Masses 1, 2 and 10 with charges 3, 3 and 1 in a 3D trap, at coupling 0.2

In the 3D continuum (ħ = 1), with no exchange symmetry imposed,
H = p₁²/2 + p₂²/4 + p₃²/20 + 3r₁²/2 + 3r₂²/2 + r₃²/2 + 1.8/r₁₂ + 0.6/r₁₃ + 0.6/r₂₃.
Bound the lowest energy E.

Final and intermediate bounds are rounded outwards (lower ones down, upper ones up), with their coefficients rounded in the safe direction. Gaps come from the printed bounds.

1. No repulsion. Dropping the positive repulsion leaves independent oscillators, so E ≥ (3/2)(√3 + √6/2 + √10/10) ≥ 4.909.

2. Tangents. By convexity in r², g/r ≥ 3g/(2d) − gr²/(2d³):
d = 1.4: 1.8/r₁₂ ≥ 1.9285 − 0.656r₁₂²/2
d = 1.4: 0.6/r₁₃ ≥ 0.6428 − 0.219r₁₃²/2
d = 1.3: 0.6/r₂₃ ≥ 0.6923 − 0.274r₂₃²/2
The potential is then at least 3.2636 + Σ Kᵢⱼrᵢ·rⱼ/2, with K = [2.125, 0.656, 0.219; 0.656, 2.07, 0.274; 0.219, 0.274, 0.507].

3. A sum of squares. For symmetric B and the mass matrix M, Σ ‖(∇ⱼ + (Br)ⱼ)ψ‖²/(2mⱼ) ≥ 0 says that the kinetic energy plus r·BM⁻¹Br/2 is at least (3/2)Σ Bᵢᵢ/mᵢ. B = [1.44, 0.27, 0.12; 0.27, 1.99, 0.2; 0.12, 0.2, 2.15] leaves
K − BM⁻¹B = [0.01351, −0.00385, −0.0066; −0.00385, 0.01305, −0.0004; −0.0066, −0.0004, 0.01035],
which is diagonally dominant, hence nonnegative. Dropping it, E ≥ 3.2636 + (3/2)(1.44 + 1.99/2 + 2.15/10) ≥ 7.238.

4. A Gaussian trial state. In exp(−r·Cr/20), ⟨pᵢ²⟩ = 0.15Cᵢᵢ, and each Cartesian component has the covariance 5C⁻¹. A component of rᵢⱼ has the variance σ² = 5(C⁻¹ᵢᵢ + C⁻¹ⱼⱼ − 2C⁻¹ᵢⱼ), and ⟨1/rᵢⱼ⟩ = √(2/π)/σ. Take C = [14, 3, 2; 3, 19, 2; 2, 2, 18], whose leading minors are 14, 257, 4518, with C⁻¹ = [338, −50, −32; −50, 248, −22; −32, −22, 257]/4518.
Kinetic energy: 0.075(14 + 19/2 + 18/10) = 1.8975
Trap: (15/2)(3·338 + 3·248 + 257)/4518 ≤ 3.3450
Repulsion: √(1807.2/π)·(1.8/√686 + 0.6/√659 + 0.6/√549) ≤ 2.8231
So E ≤ 1.8975 + 3.3450 + 2.8231 ≤ 8.066.

Result: 7.238 ≤ E ≤ 8.066. The gap is 26.2% of the trial energy's rise above step 1, 3.157.

Second case. With no exchange symmetry imposed,
H = p₁²/2 + p₂²/4 + p₃²/20 + 3r₁²/2 + 3r₂²/2 + r₃²/2 + 4.5/r₁₂ + 1.5/r₁₃ + 1.5/r₂₃.

1. No repulsion. As in the last case.

2. Tangents. By convexity in r², g/r ≥ 3g/(2d) − gr²/(2d³):
d = 1.7: 4.5/r₁₂ ≥ 3.9705 − 0.916r₁₂²/2
d = 1.6: 1.5/r₁₃ ≥ 1.4062 − 0.367r₁₃²/2
d = 1.6: 1.5/r₂₃ ≥ 1.4062 − 0.367r₂₃²/2
The potential is then at least 6.7829 + Σ Kᵢⱼrᵢ·rⱼ/2, with K = [1.717, 0.916, 0.367; 0.916, 1.717, 0.367; 0.367, 0.367, 0.266].

3. A sum of squares. B = [1.26, 0.43, 0.22; 0.43, 1.74, 0.27; 0.22, 0.27, 1.26] leaves
K − BM⁻¹B = [0.03211, −0.00584, 0.00403; −0.00584, 0.01101, 0.00348; 0.00403, 0.00348, 0.02239],
which is diagonally dominant, hence nonnegative. Dropping it, E ≥ 6.7829 + (3/2)(1.26 + 1.74/2 + 1.26/10) ≥ 10.166.

4. A Gaussian trial state. Take C = [12, 5, 2; 5, 16, 3; 2, 3, 11], whose leading minors are 12, 167, 1725, with C⁻¹ = [167, −49, −17; −49, 128, −26; −17, −26, 167]/1725.
Kinetic energy: 0.075(12 + 16/2 + 11/10) = 1.5825
Trap: (15/2)(3·167 + 3·128 + 167)/1725 ≤ 4.5740
Repulsion: √(690/π)·(4.5/√393 + 1.5/√368 + 1.5/√347) ≤ 5.7163
So E ≤ 1.5825 + 4.5740 + 5.7163 ≤ 11.873.

Result: 10.166 ≤ E ≤ 11.873. The gap is 24.5% of the trial energy's rise above step 1, 6.964.

Third case. With no exchange symmetry imposed,
H = p₁²/2 + p₂²/4 + p₃²/20 + 3r₁²/2 + 3r₂²/2 + r₃²/2 + 9/r₁₂ + 3/r₁₃ + 3/r₂₃.

1. No repulsion. Dropping the positive repulsion leaves independent oscillators, so E ≥ (3/2)(√3 + √6/2 + √10/10) ≥ 4.90.

2. Tangents. By convexity in r², g/r ≥ 3g/(2d) − gr²/(2d³):
d = 2.01: 9/r₁₂ ≥ 6.716 − 1.109r₁₂²/2
d = 2: 3/r₁₃ ≥ 2.25 − 0.375r₁₃²/2
d = 2: 3/r₂₃ ≥ 2.25 − 0.375r₂₃²/2
The potential is then at least 11.216 + Σ Kᵢⱼrᵢ·rⱼ/2, with K = [1.516, 1.109, 0.375; 1.109, 1.516, 0.375; 0.375, 0.375, 0.25].

3. A sum of squares. B = [1.15, 0.58, 0.23; 0.58, 1.52, 0.27; 0.23, 0.27, 1.2] leaves
K − BM⁻¹B = [0.02001, −0.00501, 0.0046; −0.00501, 0.01711, 0.004; 0.0046, 0.004, 0.01665],
which is diagonally dominant, hence nonnegative. Dropping it, E ≥ 11.216 + (3/2)(1.15 + 1.52/2 + 1.2/10) ≥ 14.26.

4. A Gaussian trial state. Take C = [11, 7, 2; 7, 14, 3; 2, 3, 11], whose leading minors are 11, 105, 1084, with C⁻¹ = [145, −71, −7; −71, 117, −19; −7, −19, 105]/1084.
Kinetic energy: 0.075(11 + 14/2 + 11/10) ≤ 1.433
Trap: (15/2)(3·145 + 3·117 + 105)/1084 ≤ 6.165
Repulsion: √(433.6/π)·(9/√404 + 3/√264 + 3/√260) ≤ 9.616
So E ≤ 1.433 + 6.165 + 9.616 ≤ 17.22.

Result: 14.26 ≤ E ≤ 17.22. The gap is 24.0% of the trial energy's rise above step 1, 12.32.